Three-spin clusters in a Heisenberg magnet on a graph of six sites and six bonds

Site i has spin sᵢ and spin vector Sᵢ (ħ = 1). Enclose the lowest eigenvalue E₀ of
  (a) H = 2S₁·S₂ + 2S₂·S₃ + 2S₂·S₄ + S₄·S₅ + S₄·S₆ + 2S₅·S₆, with all spins 1/2
  (b) H = S₁·S₂ + S₂·S₃ + 2S₂·S₄ + 2S₄·S₅ + 2S₄·S₆ + 2S₅·S₆, with all spins 1/2
  (c) H = 2S₁·S₂ + 2S₂·S₃ + 3S₂·S₄ + 2S₄·S₅ + 2S₄·S₆ + 4S₅·S₆, with all spins 1/2
  (d) H = S₁·S₂ + 2S₂·S₃ + 2S₂·S₄ + S₄·S₅ + 2S₄·S₆ + 3S₅·S₆, with all spins 1/2

Bounds are rounded outwards (lower ones down, upper ones up). Percentages come from the rounded numbers as printed.

(a) Giving each term its own lowest eigenvalue, E₀ ≥ −15/2. On the doublets of three spins ½, the swaps 2Sᵢ·Sⱼ + ½ act as reflections in mirrors 60° apart. So a cluster with couplings u, v, w has the levels −(u + v + w)/4 ± R/2, with R² = u² + v² + w² − uv − uw − vw, and a quartet at (u + v + w)/4. Split H into these parts:
  S₅·S₆ ≥ −3/4
  S₁·S₂ + S₂·S₃ has R² = 1 + 1 − 1 = 1, minimum −1
  S₁·S₂ + S₂·S₄ has R² = 1, minimum −1
  S₂·S₃ + S₂·S₄ has R² = 1, minimum −1
  S₄·S₅ + S₄·S₆ + S₅·S₆ has R² = 1 + 1 + 1 − 1 − 1 − 1 = 0, minimum −3/4
The shared terms add up: 1 + 1 = 2 for S₅·S₆, S₁·S₂, S₂·S₃, S₂·S₄. So E₀ ≥ −9/2 = −4.5.

For an upper bound, take the state with
  S₁ + S₃ + S₄ (spin 3/2) and S₂ coupled to spin 1 up, with scalar product −5/4 and ⟨S₁ᶻ⟩ = ⟨S₃ᶻ⟩ = ⟨S₄ᶻ⟩ = 5/12, ⟨S₂ᶻ⟩ = −1/4
  the singlet S₅·S₆ = −3/4
In a group of sites at its largest spin p, Sᵢ acts as sᵢ/p times the group's spin, and an inner bond gives sᵢsⱼ. The moments follow from a rule: if spins p and q are coupled to total spin S with Sᶻ = S, the first has the mean z component [S(S+1) + p(p+1) − q(q+1)]/(2S + 2). A bond between separate factors of the state gives ⟨Sᵢᶻ⟩⟨Sⱼᶻ⟩. This gives ⟨H⟩ = 2·(−5/12) + 2·(−5/12) + 2·(−5/12) + 2·(−3/4) = −4.

Hence −4.5 ≤ E₀ ≤ −4, a gap of 13% of the trial energy's depth below the spectrum's mean (at 0). Numerically (uncertified) E₀ ≈ −4.0000, so the lower bound has all of the slack.

(b) Term by term, E₀ ≥ −15/2. Split H into these parts:
  S₁·S₂ + S₂·S₄ has R² = 1, minimum −1
  S₂·S₃ + S₂·S₄ has R² = 1, minimum −1
  2S₄·S₅ + 2S₄·S₆ + 2S₅·S₆ has R² = 4 + 4 + 4 − 4 − 4 − 4 = 0, minimum −3/2
Here 1 + 1 = 2 for S₂·S₄. So E₀ ≥ −7/2 = −3.5.

For an upper bound, take the state with
  S₁ + S₃ + S₄ (spin 3/2) and S₂ coupled to spin 1 up, with scalar product −5/4 and ⟨S₁ᶻ⟩ = ⟨S₃ᶻ⟩ = ⟨S₄ᶻ⟩ = 5/12, ⟨S₂ᶻ⟩ = −1/4
  the singlet S₅·S₆ = −3/4
This gives ⟨H⟩ = −5/12 − 5/12 + 2·(−5/12) + 2·(−3/4) = −19/6 ≤ −3.1666.

Hence −3.5 ≤ E₀ ≤ −3.1666, a gap of 11% of the trial energy's depth below the spectrum's mean (at 0). Numerically E₀ ≈ −3.2808, so the lower bound has 66% of the slack.

(c) Term by term, E₀ ≥ −45/4. Split H into these parts:
  2S₅·S₆ ≥ −3/2
  (1/2)S₁·S₂ + (1/2)S₂·S₃ has R² = 1/4 + 1/4 − 1/4 = 1/4, minimum −1/2
  (3/2)S₁·S₂ + (3/2)S₂·S₄ has R² = 9/4 + 9/4 − 9/4 = 9/4, minimum −3/2
  (3/2)S₂·S₃ + (3/2)S₂·S₄ has R² = 9/4, minimum −3/2
  2S₄·S₅ + 2S₄·S₆ + 2S₅·S₆ has R² = 0, minimum −3/2
Here 2 + 2 = 4 for S₅·S₆; 1/2 + 3/2 = 2 for S₁·S₂, S₂·S₃; 3/2 + 3/2 = 3 for S₂·S₄. So E₀ ≥ −13/2 = −6.5.

For an upper bound, take the state with
  S₁ + S₃ + S₄ (spin 3/2) and S₂ coupled to spin 1 up, with scalar product −5/4 and ⟨S₁ᶻ⟩ = ⟨S₃ᶻ⟩ = ⟨S₄ᶻ⟩ = 5/12, ⟨S₂ᶻ⟩ = −1/4
  the singlet S₅·S₆ = −3/4
This gives ⟨H⟩ = 2·(−5/12) + 2·(−5/12) + 3·(−5/12) + 4·(−3/4) = −71/12 ≤ −5.9166.

Hence −6.5 ≤ E₀ ≤ −5.9166, a gap of 9.9% of the trial energy's depth below the spectrum's mean (at 0). Numerically E₀ ≈ −5.9821, so the lower bound has 89% of the slack.

(d) Term by term, E₀ ≥ −33/4. Split H into these parts:
  (1/2)S₁·S₂ + (1/2)S₂·S₃ has R² = 1/4, minimum −1/2
  (1/2)S₁·S₂ + (1/2)S₂·S₄ has R² = 1/4, minimum −1/2
  (3/2)S₂·S₃ + (3/2)S₂·S₄ has R² = 9/4, minimum −3/2
  S₄·S₅ + 2S₄·S₆ + 3S₅·S₆ has R² = 1 + 4 + 9 − 2 − 3 − 6 = 3, minimum −3/2 − √3/2
Here 1/2 + 1/2 = 1 for S₁·S₂; 1/2 + 3/2 = 2 for S₂·S₃, S₂·S₄. So E₀ ≥ −4 − √3/2 ≥ −4.8661.

For an upper bound, take the state with
  S₃ + S₄ (spin 1) and S₂ coupled to spin 1/2 up, with scalar product −1 and ⟨S₂ᶻ⟩ = −1/6, ⟨S₃ᶻ⟩ = ⟨S₄ᶻ⟩ = 1/3
  the singlet S₅·S₆ = −3/4
  S₁ᶻ = 1/2
This gives ⟨H⟩ = (1/2)·(−1/6) + 2·(−1/2) + 2·(−1/2) + 3·(−3/4) = −13/3 ≤ −4.3333.

Hence −4.8661 ≤ E₀ ≤ −4.3333, a gap of 12% of the trial energy's depth below the spectrum's mean (at 0). Numerically E₀ ≈ −4.4922, so the lower bound has 70% of the slack.